The magnetization curve of the spin-(5/2, ½, ½) Heisenberg bond-alternating diamond chain

Each cell n ∈ ℤ has spins aₙ, bₙ and cₙ of lengths 5/2, ½ and ½ (ħ = 1), and

H = H₀ − h Sᶻ_total, with H₀ = Σₙ [aₙ·bₙ + aₙ·cₙ + 2 (bₙ·aₙ₊₁ + cₙ·aₙ₊₁) + 0.75 bₙ·cₙ].

Bound M, the ground state's Sᶻ per cell, for h ≥ 0.

Bounds on energies, M and h are rounded outwards (lower ones down, upper ones up). Widths come from the printed bounds.

Let e(h) be the ground-state energy per cell. At h = 5, the translates of

K = a₂·b₂ + a₂·c₂ + 2 b₁·a₂ + 2 c₁·a₂ + 0.375 b₁·c₁ + 0.375 b₂·c₂ − 5 aᶻ₂ − 3 bᶻ₁ − 2 bᶻ₂ − 3 cᶻ₁ − 2 cᶻ₂

add up to H. The lowest sectors of K begin at −16.504 for total Sᶻ = ½ (16 states), −16.512 for 3/2 (15), −15.891 for 5/2 (11) and −13.737 for 7/2 (5). So e(5) ≥ −16.512.

Below, L ≤ e comes in the same way from clusters of up to eight spins, with optimized weights. These are separate certificates, which are not printed, and L(5) = −16.382 improves on the bound from K. A matrix-product state with ⟨H₀⟩ ≤ ε and magnetization m (both rounded safely) gives e ≤ U = ε − hm, rounded up. Reversing all spins shows that M ≥ 0 for h > 0. A ground state at h is a trial state at h′, so (h′ − h)M ≤ U(h) − L(h′), and the best h′ on each side gives the last column. A cluster certificate proves M = 3.5 for h > 10.501.

h | ε | m | U | L | proved M
0 | −8.8556 | 1.5 | −8.8556 | −8.911 | within ±1.51
1 | −8.8556 | 1.5 | −10.3556 | −10.375 | 1.444 to 1.507
2 | −8.8556 | 1.5 | −11.8556 | −11.873 | 1.480 to 1.509
3 | −8.8556 | 1.5 | −13.3556 | −13.377 | 1.490 to 1.514
4 | −8.8556 | 1.5 | −14.8556 | −14.877 | 1.493 to 1.527
5 | −8.8556 | 1.5 | −16.3556 | −16.382 | 1.49 to 1.61
6 | −8.0701 | 1.6328 | −17.8669 | −17.956 | 1.49 to 1.96
7 | −5.5007 | 2.0296 | −19.7079 | −19.826 | 1.75 to 2.34
8 | −2.6736 | 2.4063 | −21.924 | −22.042 | 2.09 to 2.67
9 | 0.2272 | 2.7466 | −24.4922 | −24.59 | 2.45 to 3.01
10 | 3.9092 | 3.1339 | −27.4298 | −27.497 | 2.83 to 3.39
11 | 7.6875 | 3.5 | −30.8125 | −30.8125 | 3.5

The trial energy −8.8556 − 1.5h exceeds L(0) by at most 0.0554 and L(5) by at most 0.0264, so 1.5 − 0.0554/h ≤ M ≤ 1.5 + 0.0264/(5 − h) in between. For 1.25 ≤ h ≤ 3.75, this keeps M within 1.455 to 1.522, where 3/2 is 3/7 of saturation. The trial state at h = 0 has, averaged over n, ⟨aᶻₙ⟩ = 2.283, ⟨bᶻₙ⟩ = −0.391, ⟨cᶻₙ⟩ = −0.391, ⟨aₙ·bₙ⟩ = −1.274, ⟨aₙ·cₙ⟩ = −1.274, ⟨bₙ·aₙ₊₁⟩ = −1.624, ⟨cₙ·aₙ₊₁⟩ = −1.624 and ⟨bₙ·cₙ⟩ = 0.250.

At h = 3, the rows 1 and 5 give (−10.375 + 13.3556)/2 ≤ M ≤ (−13.3556 + 16.382)/2. That interval depends on the cluster (a run of sites in the order a₁, b₁, c₁, a₂, …) as follows.

best of up to three clusters of each length, by the sum of both L | L(1) | L(5) | M(3) | width, as a part of saturation | time
a₁…a₂ | −10.496 | −17.047 | 1.42 to 1.85 | 12% | 0.06 s
a₁…b₂ | −10.481 | −16.789 | 1.43 to 1.72 | 8.3% | 0.1 s
b₁…a₃ | −10.461 | −16.463 | 1.44 to 1.56 | 3.4% | 0.2 s
a₁…a₃ | −10.375 | −16.409 | 1.490 to 1.527 | 1.1% | 1 s
first table (up to 8 spins) | −10.375 | −16.382 | 1.490 to 1.514 | 0.69% | 1 s

The rounded table can't prove an exactly flat plateau, but it limits how wide one can be. A state of magnetization M has ⟨H₀⟩ ≥ L + hM for every row of the first table. To be a ground state it must lie at or below every trial energy, which is possible only between the fields listed here for chosen values of M.

M | ⟨H₀⟩ ≥ | lowest h | highest h
1/2 | −8.911 | 0 | (−8.8556 + 8.911)/(1.5 − 0.5) ≤ 0.06
3/2 | −8.873 | 0 | (−8.0701 + 8.873)/(1.6328 − 1.5) ≤ 6.05
5/2 | −2.042 | (−2.042 + 5.5007)/(2.5 − 2.0296) ≥ 7.35 | (0.2272 + 2.042)/(2.7466 − 2.5) ≤ 9.21